He₂³⁺ at a bond length of 2, lowest σu state: from a local energy fitted at a few configurations to a proof

An electron moves around two fixed nuclei on the z axis: A, of charge 2, at z = −1, and B, of charge 2, at z = 1. Its distances are a from A and b from B. E is the lowest level with angular momentum 0 about the z axis that is odd in z. In atomic units, without the constant Coulomb energy between A and B,
  H = −∇²/2 + V, with V = −2/a − 2/b.
A large variational calculation gives E ≈ −2.78220 (computed), and the continuum for this symmetry starts at 0. The task is to prove a lower bound without a basis set.

The configurations are |a − b| ≤ 2 ≤ a + b. Let c = (a² + b² − 4)/(2ab), the cosine of the angle between the directions to A and B. Also z = (a² − b²)/4. The lowest state is unique and has no nodes beyond those that its symmetry forces, so it is χ times a function of a and b that is symmetric in a and b, where χ = z. As ∇²χ = 0, ∇²(χf) = χΔf, where Δf = ∇²f + 2∇χ·∇f/χ. Then
  |∇a|² = 1, |∇b|² = 1, ∇a·∇b = c, Δa = 2/(az) + 4/a, Δb = 4/b − 2/(bz).

The local energy of φ = χ exp(−S) is
  W = Hφ/φ = V + ΔS/2 − |∇S|²/2.
For any state ψ of this form, integration by parts gives ⟨ψ|H − W|ψ⟩ = ∫|∇ψ − ψ∇φ/φ|²/2 ≥ 0, so E ≥ inf W (Barta's inequality). Here S must be finite inside the region. It may have cusps, but no kink across a surface, which would add a delta function to W. It is easy to choose the coefficients that maximize the lowest W on a sample of configurations, but that proves nothing, since the optimum tends to push W down wherever it is not sampled. So minimize W numerically to find a counterexample, a simple configuration where W is lower, add it to the sample, and optimize again. The coefficients are rounded one at a time, optimizing the rest again. Rounding can lower W a little. The final bound is a round number just below inf W, and its gap to E comes from the printed numbers. Where W can diverge, the constraint is that its leading coefficient is not negative. Limits are for ε → 0⁺.

Take S = α(a + b) + β(a − b)² + γ ln(a + b) + δ(a − b)⁴, for which
  ∂S/∂a = α + 2β(a − b) + 4δ(a − b)³ + γ/(a + b),
  ∂S/∂b = α − 2β(a − b) − 4δ(a − b)³ + γ/(a + b),
  ΔS = 2α/(az) + 4β(a − b)/(az) + 8δ(a − b)³/(az) − 2α/(bz) + 4β(a − b)/(bz) + 8δ(a − b)³/(bz) + 4α/a + 8β(a − b)/a + 16δ(a − b)³/a + 4α/b − 8β(a − b)/b − 16δ(a − b)³/b + 4β + 24δ(a − b)² − 4βc − 24δc(a − b)² + 2γ/(az(a + b)) − 2γ/(bz(a + b)) + 4γ/(a(a + b)) + 4γ/(b(a + b)) − 2γ/(a + b)² − 2γc/(a + b)².
The last three terms of S were picked by scanning about 14 simple ones, with constants sized from the variational wave function. That scan already optimized S over all configurations, and proved E ≥ −2.7916 with
  S = 1.1085(a + b) − 0.1451(a − b)² + 0.77 ln(a + b) + 0.0023(a − b)⁴.
Here the coefficients are found again from a sample, and the known optimum's gap to E sets how finely to round, and when to stop.

Begin with a sample of typical configurations, drawn at random from the variational wave function and moved to the nearest points of a coarse grid:
  a = 2.05, b = 0.15 (on the side of B): W ≈ −14.3089 + 8.39616α − 19.6748β + 3.53423γ − 123.738δ − (1.1687α + 0.531226γ)² − (3.02607β + 21.8482δ)²
  a = 1.95, b = 0.05 (between A and B, on the side of B): W ≈ −41.0256 + 20.5128α − 62.0513β + 10.2564γ − 390.25δ − (5.37401β + 38.8004δ)²
  a = 2.25, b = 0.75 (on the side of B): W = −40α²/27 − 80αγ/81 − 14β²/3 − 42βδ − 40γ²/243 − 94.5δ² + 224α/81 + 4β/9 + 184γ/243 + 34δ/3 − 32/9
  a = 1.85, b = 0.35 (on the side of B): W ≈ −6.7954 + 3.9874α + 1.1583β + 1.6784γ + 29.537δ − (0.80539α + 0.36609γ)² − (3.4874β + 15.693δ)²
  a = 2.45, b = 0.55 (on the side of B): W ≈ −4.4527 + 3.4632α − 4.4898β + 0.94826γ − 28.237δ − (1.3621α + 0.45403γ)² − (1.4456β + 10.437δ)²

Round 1. The best coefficients for the sample are about δ = 0.183, γ = 0.29, β = −1.3411 and α = 1.1706, and the lowest W in it is then −2.2502. That is above the computed E, so W must be lower somewhere else.
A counterexample is a = 2 + ε, b = ε (at B), where
  εW → α − 4β + γ/2 − 32δ − 2.
With these coefficients that is −1.2, so W → −∞. Add it to the sample.

Round 2. The best coefficients for the sample are about δ = 0.031, γ = 0.94, β = −0.377 and α = 1.014, and the lowest W in it is then −2.7292. That is above the computed E, so W must be lower somewhere else.
A counterexample is a = 1, b = 1 (between A and B, in the midplane), where
  W = 2α + 12β + γ − 4.
With these coefficients that is −5.56. Add it to the sample.

Round 3. The best coefficients for the sample are about δ = 0.00279, γ = 0.84, β = −0.14834 and α = 1.076, and the lowest W in it is then −2.7883.
A counterexample is a = 2.1, b = 0.1 (on the axis, on the side of B), where
  W ≈ −20.952 + 12.294α − 38.095β + 5.1751γ − 304.76δ − (1.4142α + 0.64282γ)².
With these coefficients that is −2.8262. Add it to the sample.

Round 4. The best coefficients for the sample are about δ = 0.0026, γ = 0.79, β = −0.14765 and α = 1.0976, and the lowest W in it is then −2.7883.
A counterexample is a = 1.5, b = 0.5 (between A and B, on the side of B), where
  W = −8β² − 32βδ − 32δ² + 8α/3 + 28β/3 + 4γ/3 + 104δ/3 − 16/3.
With these coefficients that is −2.8033. Add it to the sample.

Round 5. The best coefficients for the sample are about δ = 0.0024, γ = 0.795, β = −0.1459 and α = 1.0957, and the lowest W in it is then −2.7893.
A counterexample is a = 2, b = 0.7 (on the side of B), where
  W ≈ −3.857 + 2.799α + 2.536β + 0.8755γ + 19.72δ − (1.084α + 0.4015γ)² − (2.362β + 7.982δ)².
With these coefficients that is −2.7935. Add it to the sample.

Round 6. The best coefficients for the sample are about δ = 0.0022, γ = 0.76, β = −0.1448 and α = 1.1113, and the lowest W in it is then −2.7901.
A counterexample is a = 1.7, b = 0.3 (between A and B, on the side of B), where
  W ≈ −7.84314 + 3.92157α + 4.31373β + 1.96078γ + 48.2698δ − (3.9598β + 15.5224δ)².
With these coefficients that is −2.8041. Add it to the sample.

Round 7. The best coefficients for the sample are about δ = 0.0021, γ = 0.79, β = −0.1434 and α = 1.0986, and the lowest W in it is then −2.7909.
A counterexample is a = 2.3, b = 0.3 (on the axis, on the side of B), where
  W ≈ −7.53623 + 5.30658α − 11.5942β + 1.74513γ − 92.7536δ − (1.41421α + 0.543928γ)².
With these coefficients that is −2.7937. Add it to the sample.

Round 8. The best coefficients for the sample are about δ = 0.0023, γ = 0.777, β = −0.145 and α = 1.1051, and the lowest W in it is then −2.7908.
A counterexample is a = 2.4, b = 0.4 (on the axis, on the side of B), where
  W = −2α² − 10αγ/7 − 25γ²/98 + 365α/84 − 25β/3 + 1525γ/1176 − 200δ/3 − 35/6.
With these coefficients that is −2.7920. Add it to the sample.

Round 9. The best coefficients for the sample are about δ = 0.0024, γ = 0.77, β = −0.14585 and α = 1.1086, and the lowest W in it is then −2.7911.
A counterexample is a = 2.1, b = 0.8 (on the side of B), where
  W ≈ −3.45238 + 2.63136α + 2.1131β + 0.751302γ + 16.4373δ − (1.14564α + 0.39505γ)² − (2.15581β + 7.28662δ)².
With these coefficients that is −2.7919. Add it to the sample.

Round 10. The best coefficients for the sample are about δ = 0.0023, γ = 0.77, β = −0.14503 and α = 1.1085, and the lowest W in it is then −2.7911.
No configuration is much lower now. With S = 1.1085(a + b) − 0.14503(a − b)² + 0.77 ln(a + b) + 0.0023(a − b)⁴, the inequality W ≥ −2.7917, with its denominators cleared, was verified rigorously for all configurations by Bernstein subdivision. That proves E ≥ −2.7917, which leaves a gap of 0.0095 to the computed E. This bound is worse than the −2.7916 that the scan had already proved. Without rounding, the lowest W in the sample could reach −2.7910 (computed). So no coefficients can give more than about that, and the rest of the gap needs more terms.